Concavity in a coupling for hard-core bosons on two tetrahedra that share an edge

The bonds ⟨ij⟩ are 1–2, 1–3, 1–4, 2–3, 2–4, 3–4, 3–5, 3–6, 4–5, 4–6, 5–6. N bosons, at most one to a site, have H = Σ [V nᵢnⱼ − t(bᵢ†bⱼ + bⱼ†bᵢ)]. Bound the lowest eigenvalue E(V) over the whole range given, and at its midpoint the ground-state mean O of dH/dV, which is Σ nᵢnⱼ.
  (a) N = 3; t = 1; 0 ≤ V ≤ 6
  (b) N = 3; t = 1; 5 ≤ V ≤ 7
  (c) N = 3; t = 1 on 3–4, 2 on 1–2, 5–6 and 3 elsewhere; 5 ≤ V ≤ 11
  (d) N = 3; t = 1; 0 ≤ V ≤ 2

Bounds are rounded outwards (lower ones down, upper ones up). Percentages come from the rounded numbers as printed.

(a) No off-diagonal element is positive, so by Perron–Frobenius some ground state is nonnegative and has every symmetry. Up to the site permutations (1 5 2 6), (1 2) and (3 4), the amplitudes (with their weights) are ψ₁ on 111000 (4), ψ₂ on 110010 (4), ψ₃ on 101100 (4), ψ₄ on 101010 (8). The weight w counts the configurations that share an amplitude. H is symmetric for the squared norm Σ wψ², and ⟨H⟩ = Σ wψ(Hψ)/Σ wψ². On the amplitudes, H acts as
  (Hψ)₁ = (−1 + 3V)ψ₁ − 2ψ₂ − 2ψ₃
  (Hψ)₂ = −2ψ₁ + (−1 + V)ψ₂ − 4ψ₄
  (Hψ)₃ = −2ψ₁ + (−1 + 3V)ψ₃ − 4ψ₄
  (Hψ)₄ = −2ψ₂ − 2ψ₃ + (−3 + 2V)ψ₄

For any positive ψ, the lowest level is a weighted average of the entry-by-entry ratios Hψ/ψ, as the overlap of ψ with that nonnegative ground state shows. So the least ratio is a lower bound (Barta). Barta's bound at the two ends:
  at V = 0, ψ = (35, 50, 50, 54) gives Hψ = (−235, −336, −336, −362) and E ≥ −6.72
  at V = 6, ψ = (6, 36, 5, 14) gives Hψ = (20, 112, 17, 44) and E ≥ 28/9 ≥ 3.11
A minimum of linear functions is concave, so in between E lies above the chord through these bounds: E ≥ −6.72 + 1.638V, with its left end kept and its slope rounded down.

The trial state (4, 14, 5, 9) gives
  E ≤ [−672 − 3248 − 980 − 4680 + (192 + 784 + 300 + 1296)V]/(64 + 784 + 100 + 648) = (−9580 + 2572V)/1596,
so −1.806 ≤ E(3) ≤ −1.16. The midpoint's ground state is a trial state at both ends, so E(midpoint ± s) ≤ E(midpoint) ± sO. Thus (3.11 + 1.16)/3 ≤ O ≤ (−1.16 + 6.72)/3, or 1.423 ≤ O ≤ 1.854. Numerically (uncertified) E(3) ≈ −1.169 and O ≈ 1.610, so the range is 27% of |O|.

(b) Now
  (Hψ)₁ = (−1 + 3V)ψ₁ − 2ψ₂ − 2ψ₃
  (Hψ)₂ = −2ψ₁ + (−1 + V)ψ₂ − 4ψ₄
  (Hψ)₃ = −2ψ₁ + (−1 + 3V)ψ₃ − 4ψ₄
  (Hψ)₄ = −2ψ₂ − 2ψ₃ + (−3 + 2V)ψ₄

Barta's bound at the two ends:
  at V = 5, ψ = (11, 55, 10, 25) gives Hψ = (24, 98, 18, 45) and E ≥ 98/55 ≥ 1.78
  at V = 7, ψ = (7, 48, 5, 16) gives Hψ = (34, 210, 22, 70) and E ≥ 35/8 ≥ 4.37
The chord gives E ≥ −4.695 + 1.295V.

The trial state (2, 13, 2, 5) gives
  E ≤ [−256 − 1924 − 208 − 1800 + (48 + 676 + 48 + 400)V]/(16 + 676 + 16 + 200) = (−4188 + 1172V)/908,
so 3.075 ≤ E(6) ≤ 3.14. The ends then give (4.37 − 3.14) ≤ O ≤ (3.14 − 1.78), or 1.230 ≤ O ≤ 1.360. Numerically E(6) ≈ 3.127 and O ≈ 1.289, so the range is 10% of |O|.

(c) Now
  (Hψ)₁ = (−1 + 3V)ψ₁ − 6ψ₂ − 6ψ₃
  (Hψ)₂ = −6ψ₁ + (−2 + V)ψ₂ − 12ψ₄
  (Hψ)₃ = −6ψ₁ + (−2 + 3V)ψ₃ − 12ψ₄
  (Hψ)₄ = −6ψ₂ − 6ψ₃ + (−5 + 2V)ψ₄

Barta's bound at the two ends:
  at V = 5, ψ = (23, 55, 29, 39) gives Hψ = (−182, −441, −229, −309) and E ≥ −441/55 ≥ −8.02
  at V = 11, ψ = (12, 47, 12, 23) gives Hψ = (30, 75, 24, 37) and E ≥ 75/47 ≥ 1.59
The chord gives E ≥ −16.025 + 1.601V, with its left end kept and its slope rounded down.

The trial state (4, 13, 5, 8) gives
  E ≤ [−1792 − 7592 − 2600 − 9472 + (192 + 676 + 300 + 1024)V]/(64 + 676 + 100 + 512) = (−21456 + 2192V)/1352,
so −3.217 ≤ E(8) ≤ −2.89. The ends then give (1.59 + 2.89)/3 ≤ O ≤ (−2.89 + 8.02)/3, or 1.493 ≤ O ≤ 1.710. Numerically E(8) ≈ −2.913 and O ≈ 1.596, so the range is 14% of |O|.

(d) Now
  (Hψ)₁ = (−1 + 3V)ψ₁ − 2ψ₂ − 2ψ₃
  (Hψ)₂ = −2ψ₁ + (−1 + V)ψ₂ − 4ψ₄
  (Hψ)₃ = −2ψ₁ + (−1 + 3V)ψ₃ − 4ψ₄
  (Hψ)₄ = −2ψ₂ − 2ψ₃ + (−3 + 2V)ψ₄

Barta's bound at the two ends:
  at V = 0, ψ = (35, 50, 50, 54) gives Hψ = (−235, −336, −336, −362) and E ≥ −6.72
  at V = 2, ψ = (22, 57, 28, 44) gives Hψ = (−60, −163, −80, −126) and E ≥ −63/22 ≥ −2.87
The chord gives E ≥ −6.72 + 1.925V.

The trial state (7, 14, 10, 13) gives
  E ≤ [−1540 − 4480 − 3040 − 9048 + (588 + 784 + 1200 + 2704)V]/(196 + 784 + 400 + 1352) = (−18108 + 5276V)/2732,
so −4.795 ≤ E(1) ≤ −4.69. The ends then give (−2.87 + 4.69) ≤ O ≤ (−4.69 + 6.72), or 1.820 ≤ O ≤ 2.030. Numerically E(1) ≈ −4.697 and O ≈ 1.927, so the range is 11% of |O|.